A conformal image of the disc, of degree 8

The region is the image of |z| < 1 under f = z + z²/16 − z⁶/24 + z⁷/28 + z⁸/64. Bound the lowest eigenvalue λ of the continuum −∇² with a hard wall.

Bounds are rounded outwards (lower ones down, upper ones up). Gaps and percentages come from the printed bounds.

Here f′ = 1 + z/8 − z⁵/4 + z⁶/4 + z⁷/8, and 1/8 + 1/4 + 1/4 + 1/8 ≤ 1, so Re f′ > 0 and f is one-to-one. Pulled back to the disc, with z = r exp(iθ), the problem is −∇²ψ = λ|f′|²ψ. The area is π(1 + 1/128 + 1/96 + 1/112 + 1/512) ≤ 1.02912π, so with j = 2.4048255…, Faber–Krahn gives λ ≥ j²/1.02912 ≥ 5.619. The trial state 1 − r² gives λ ≤ 1/(1/6 + 1/1536 + 1/5376 + 1/8064 + 1/46080) ≤ 5.965. The torsion function solves −∇²w₁ = |f′|² term by term:

source | term of w₁ | ∫source×w₁/π
1 | (1 − r²)/4 | 0.12636
r²/64 | (1 − r⁴)/1024 | 0.00066
r¹⁰/16 | (1 − r¹²)/2304 | 0.00038
r¹²/16 | (1 − r¹⁴)/3136 | 0.00028
r¹⁴/64 | (1 − r¹⁶)/16384 | 0.00006
r/4 × cos θ | (r − r³)/32 × cos θ | 0.00063
−r¹¹/8 × cos θ | −(r − r¹³)/1344 × cos θ | −0.00003
r¹³/16 × cos θ | (r − r¹⁵)/3584 × cos θ | 0.00001
−r¹²/16 × cos 2θ | −(r² − r¹⁴)/3072 × cos 2θ | 5×10⁻⁷
−r⁶/16 × cos 4θ | −(r⁴ − r⁸)/768 × cos 4θ | 2×10⁻⁶
−r⁵/2 × cos 5θ | −(r⁵ − r⁷)/48 × cos 5θ | 0.00011
r⁷/16 × cos 5θ | (r⁵ − r⁹)/896 × cos 5θ | −0.00001
r⁶/2 × cos 6θ | (r⁶ − r⁸)/56 × cos 6θ | 0.00008
r⁸/32 × cos 6θ | (r⁶ − r¹⁰)/2048 × cos 6θ | 4×10⁻⁶
r⁷/4 × cos 7θ | (r⁷ − r⁹)/128 × cos 7θ | 0.00001

The last column adds up to m₁ ≤ 0.12855. The disc with the same torsional rigidity πm₁ has a lower level (Kohler-Jobin), so λ ≥ j²/√(8m₁) ≥ 5.7027. Iterate −∇²wₙ₊₁ = |f′|²wₙ exactly, with mₙ = ∫|f′|²wₙ/π and m₀ = area/π. Then wₙ has the energy m₂ₙ₋₁/m₂ₙ, an upper bound, and the variance m₂ₙ₋₂/m₂ₙ − (m₂ₙ₋₁/m₂ₙ)². From below, Payne–Rayner's (∫ψ)² ≥ (4π/λ)∫ψ² gives λ²ⁿ⁺¹ ≥ 4/m₂ₙ, and Temple can use λ₂ ≥ 11.2, twice Faber–Krahn's bound (Krahn–Szegő).

n | m₂ₙ₋₁ | m₂ₙ | variance | Payne–Rayner | Temple | upper | Temple's gap/upper | time so far
1 | 0.1285497 | 0.02158454 | 12.21 | 5.7012 | 3.627 | 5.956 | 39% | 4 ms
2 | 0.003742664 | 0.0006523493 | 0.172 | 5.7215 | 5.705 | 5.7373 | 0.56% | 40 ms
3 | 0.0001138116 | 1.985951×10⁻⁵ | 0.0057 | 5.7243 | 5.7297 | 5.73084 | 0.020% | 0.1 s

The best mixtures of the first two, three and four iterates put λ in [5.716, 5.732], [5.730564, 5.730601] and [5.730599, 5.730600]. Against the last upper bound, Faber–Krahn is 1.9% too low, and Kohler-Jobin 0.49%.